Relaxation rate of a birth–death process with stimulated and spontaneous emission

A count n = 0, 1, 2, … rises by one at rate b(n) = 0.5(n + 1) (stimulated and spontaneous emission) and falls by one at rate d(n) = n + 12n/(n + 1) (decay + Michaelis–Menten removal). Bound the generator's gap Δ, with no cut-off on n.

Bounds are rounded outwards (lower ones down, upper ones up), and the constant B in Hardy's inequality is rounded up. Percentages come from the printed bounds.

For any observable f, the differences f(n+1) − f(n) decay under a tridiagonal matrix whose row n is −d(n), a(n) = b(n) + d(n+1), −b(n+1). Constants drop out, so its lowest level is Δ. A positive trial vector with successive ratios v(n) gives Chen's Barta-type bound Δ ≥ inf κ(n), κ = a(n) − d(n)/v(n−1) − b(n+1)v(n).
With v = 1, κ = (n² + 3n + 26)/[2(n + 1)(n + 2)], and runs 6.5, 2.5, 1.5, 1.1, 0.9, 11/14, …. Its infimum is the limit n → ∞, so Δ ≥ 1/2.
With v = 2, κ = (11n² + 21n + 22)/[2(n + 1)(n + 2)], and runs 5.5, 4.5, 4.5, 4.6, 4.7, 67/14, …. Its least value is at n = 1, so Δ ≥ 9/2.

From π(n+1)/π(n) = b(n)/d(n+1), the equilibrium π runs 0.926, 0.066, 0.0066, …, with median 0. Hardy's inequality gives Δ ≥ 1/(4B), where B is the largest product of a tail's probability and the resistance Σ1/(πb) between it and the median. From the unrounded π, the largest is 0.0738 × 2.16 for n ≥ 1. So Δ ≥ 1/(4 × 0.16) ≥ 1.56.

To force κ ≥ x, take p(n) = b(n+1)v(n) from the pivots p(n) = a(n) − x − b(n)d(n)/p(n−1):
n | b | d | a | p at x = 4.9, rounded down | at 5, up
0 | 0.5 | 0 | 7.5 | 2.6 | 2.5
1 | 1 | 7 | 11 | 3.4 | 3.2
2 | 1.5 | 10 | 13.5 | 4.18 | 3.82
3 | 2 | 12 | 15.6 | 4.95 | 4.32
4 | 2.5 | 13.6 | 17.5 | 5.73 | 4.63
5 | 3 | 15 | 135/7 | 6.53 | 4.57
6 | 3.5 | 114/7 | 21 | 7.37 | 3.53
7 | 4 | 17.5 | 68/3 | 8.26 | −2.16
8 | 4.5 | 56/3 | 24.3 | – | –
As p(7) ≥ (9/5)b(8), continue with v = 9/5. Then κ(8 + j) − 4.9 ≥ (2j³ + 60j² + 358j + 120)/[45(j + 9)(j + 10)] ≥ 0, so Δ ≥ 4.9. The pivot −2.16 shows that a finite block has a level at or below 5, so Δ ≤ 5.

The same two tests, with x optimized:
pivots kept | tail v | Δ ≥ | Δ ≤ | width over the best upper bound | seconds
4 | 2 | 4.69 | 5.29 | 12% | 0.04
7 | 15/8 | 4.895 | 5.024 | 2.6% | 0.05
11 | 13/8 | 4.9274 | 4.951 | 0.48% | 0.05
14 | 3/2 | 4.93099 | 4.9373 | 0.13% | 0.05
18 | 10/7 | 4.93152 | 4.9327 | 0.024% | 0.06
21 | 11/8 | 4.93162 | 4.93193 | 0.0063% | 0.05
25 | 4/3 | 4.93164 | 4.93170 | 0.0012% | 0.06

So 4.93164 ≤ Δ ≤ 4.93170, a width of 0.0012% of the upper bound. Hardy reaches 32% of that bound, and v = 2 reaches 91%. The test function n has ⟨b⟩/Var n ≈ 0.541/0.0959, about 1.14 times that bound (uncertified).